Ground-space overlaps and the gap of a qutrit chain with a matrix-product ground state

On an infinite chain with the states |0⟩, |1⟩, |2⟩, Ω has amplitudes ⋯A(s₁)A(s₂)⋯, where
A(0) = [[0,2], [1,1]]
A(1) = [[1,2], [0,1]]
A(2) = [[1,1], [1,1]]
In H = Σhᵢ, each h projects 2 adjacent sites on the kernel of their density matrix in Ω. Bound the bulk gap Δ.

All bounds are rounded outwards (lower ones down, upper ones up). Percentages come from the printed bounds.

The entries of A(s₁)A(s₂) give the 2-site states that occur in Ω:
(1,1): 2|00⟩ + 2|02⟩ + 2|10⟩ + |11⟩ + 3|12⟩ + |20⟩ + |21⟩ + 2|22⟩
(1,2): 2|00⟩ + 2|01⟩ + 2|02⟩ + 4|10⟩ + 4|11⟩ + 3|12⟩ + 3|20⟩ + 3|21⟩ + 2|22⟩
(2,1): |00⟩ + |01⟩ + 2|02⟩ + |10⟩ + |12⟩ + |20⟩ + |21⟩ + 2|22⟩
(2,2): 3|00⟩ + 3|01⟩ + 2|02⟩ + |10⟩ + |11⟩ + |12⟩ + 3|20⟩ + 3|21⟩ + 2|22⟩
They span 4 of 9 dimensions. Products of length 2 span all 2×2 matrices and 3 sites have exactly 4 zero-energy states. So on any longer stretch those differ only by their end indices, and Ω is the infinite chain's only one.

Lower bounds. Let εₘ be the least nonzero level of m consecutive terms with open ends. Terms more than 1 apart commute, so their products are ≥ 0, and ‖h‖ ≤ 1. Squaring the block and adding its translates, as Knabe did, then gives Δ ≥ (mεₘ − 1)/(m − 1), which no length below makes positive. Gosset and Mozgunov's weights j(m + 1 − j) on the terms give (35/32)(ε₅ − 1/7) at m = 5. A semidefinite program also finds a γ for which H² − γH splits into positive m-term pieces and positive distant products, so Δ ≥ γ.
m | largest matrix | εₘ ≥ | Gosset–Mozgunov | unknowns in the program | γ | seconds
2 | 27 | 0.2166 | none | 15 | fails (≈ −0.056) | 0.01
3 | 81 | 0.1883 | none | 276 | 0.1551 | 0.2
4 | 243 | 0.1765 | none | 3003 | 0.156895 | 11
5 | 729 | 0.1705 | 0.0302 | – | not run | 0.5

The transfer map E(X) = ΣA(s)XA(s)ᵀ is [[2,3,3,9], [1,2,3,5], [1,3,2,5], [2,2,2,3]] on X₁₁,X₁₂,X₂₁,X₂₂. From (x + 2)(x + 1)(x − 1)(x − 11) = 0 its top eigenvalue is λ = 11, with left eigenvector L = [[2,3], [3,6]] and right R = [[14,9], [9,8]]. The next in modulus is −2, so the correlation length is 0.587.

Inner products of n-site ground states are entries of Eⁿ:
E²: [[28,39,39,75], [17,26,25,49], [17,25,26,49], [14,22,22,47]]
E³: [[284,429,429,867], [183,276,277,555], [183,277,276,555], [166,246,246,487]]
E⁴: [[3160,4731,4731,9447], [2029,3042,3041,6077], [2029,3041,3042,6077], [1798,2702,2702,5415]]
They fix δ = ‖G_XY G_YZ − G_XYZ‖, where G projects on the zero-energy states of adjacent stretches X, Y, Z. Following Fannes, Nachtergaele and Werner, cover the chain by blocks XY of m terms, s = |X| = |Z| sites apart. Each is at least εₘ(1 − G), and those projectors add up to an operator with gap at least 1 − 2δ. Averaging over the s placements gives Δ ≥ (s/m)εₘ(1 − 2δ):
2+1+2 sites: δ ≤ 0.764, no bound
2+2+2 sites: δ ≤ 0.18, Δ ≥ (2/3)·0.1883·0.64 ≥ 0.0803
3+2+3 sites: δ ≤ 0.172, Δ ≥ (3/4)·0.1765·0.656 ≥ 0.0868
3+3+3 sites: δ ≤ 0.0365, Δ ≥ (3/5)·0.1705·0.927 ≥ 0.0948
Nachtergaele's martingale method instead sorts an excitation by the leftmost site Z at which it leaves the ground space. If YZ has n sites and m terms, X is infinite and δ√n < 1, then Δ ≥ εₘ(1 − δ√n)²/m:
∞+2+1 sites: δ ≤ 0.173, δ√3 ≤ 0.3, Δ ≥ 0.2166·0.7²/2 ≥ 0.0530
∞+3+1 sites: δ ≤ 0.0366, δ√4 ≤ 0.074, Δ ≥ 0.1883·0.926²/3 ≥ 0.0538
∞+4+1 sites: δ ≤ 0.00703, δ√5 ≤ 0.016, Δ ≥ 0.1765·0.984²/4 ≥ 0.0427
∞+5+1 sites: δ ≤ 0.00133, δ√6 ≤ 0.004, Δ ≥ 0.1705·0.996²/5 ≥ 0.0338

One site has density matrix [[508,421,530], [421,362,438], [530,438,560]]/1430. A single mode Σₓe^(ikx)(Oₓ − ⟨O⟩)Ω is orthogonal to Ω, so Δ is at most its energy f/S, where f and S are the Fourier sums over all x of ⟨O₀†HOₓ⟩ and of the connected Cₓ = ⟨O₀†Oₓ⟩. Cₓ and S come from unrounded values:
O | ⟨O⟩ | C₀, C₁, C₂ | f | k | S | Δ ≤
|0⟩⟨0| | 254/715 | 0.229, 0.00400, −0.000579 | 0.3457 + 0.005764 cos k | 0 | 0.2361 | 1.49
|0⟩⟨1| | 0.294 | 0.166, 0.00156, 0.000409 | 0.243 − 0.00997 cos k | 0 | 0.170 | 1.38
|0⟩⟨2| | 53/143 | 0.254, −0.00564, 0.00132 | 0.3811 − 0.01139 cos k | π | 0.2686 | 1.47
|1⟩⟨0| | 0.294 | 0.269, 0.00156, 0.000409 | 0.1299 + 0.02430 cos k | π | 0.2666 | 0.397
|1⟩⟨1| | 181/715 | 0.189, −0.0182, 0.00364 | 0.1043 + 0.01220 cos k | π | 0.2343 | 0.394
|1⟩⟨2| | 219/715 | 0.298, 0.0191, −0.00158 | 0.137 + 0.0395 cos k | π | 0.256 | 0.381
|2⟩⟨0| | 53/143 | 0.218, −0.00564, 0.00132 | 0.232 + 0.0157 cos k | π | 0.232 | 0.933
|2⟩⟨1| | 219/715 | 0.159, 0.0191, −0.00158 | 0.166 + 0.0387 cos k | π/2 | 0.162 | 1.03
|2⟩⟨2| | 56/143 | 0.238, −0.0110, 0.00199 | 0.252 + 0.0209 cos k | π | 0.265 | 0.873
Optimizing a plane wave of one tensor that replaces the A's on 1, 2, 3, 4, 5 sites (8, 24, 72, 216, 648 parameters, 2 s) gives Δ ≤ 0.170, 0.15714, 0.156945, 0.156940, 0.156939 at k = π.

So 0.156895 ≤ Δ ≤ 0.156939, a width of 0.028% of the upper bound. Overlapping blocks reach 60% of the upper bound, and the martingale method 34%.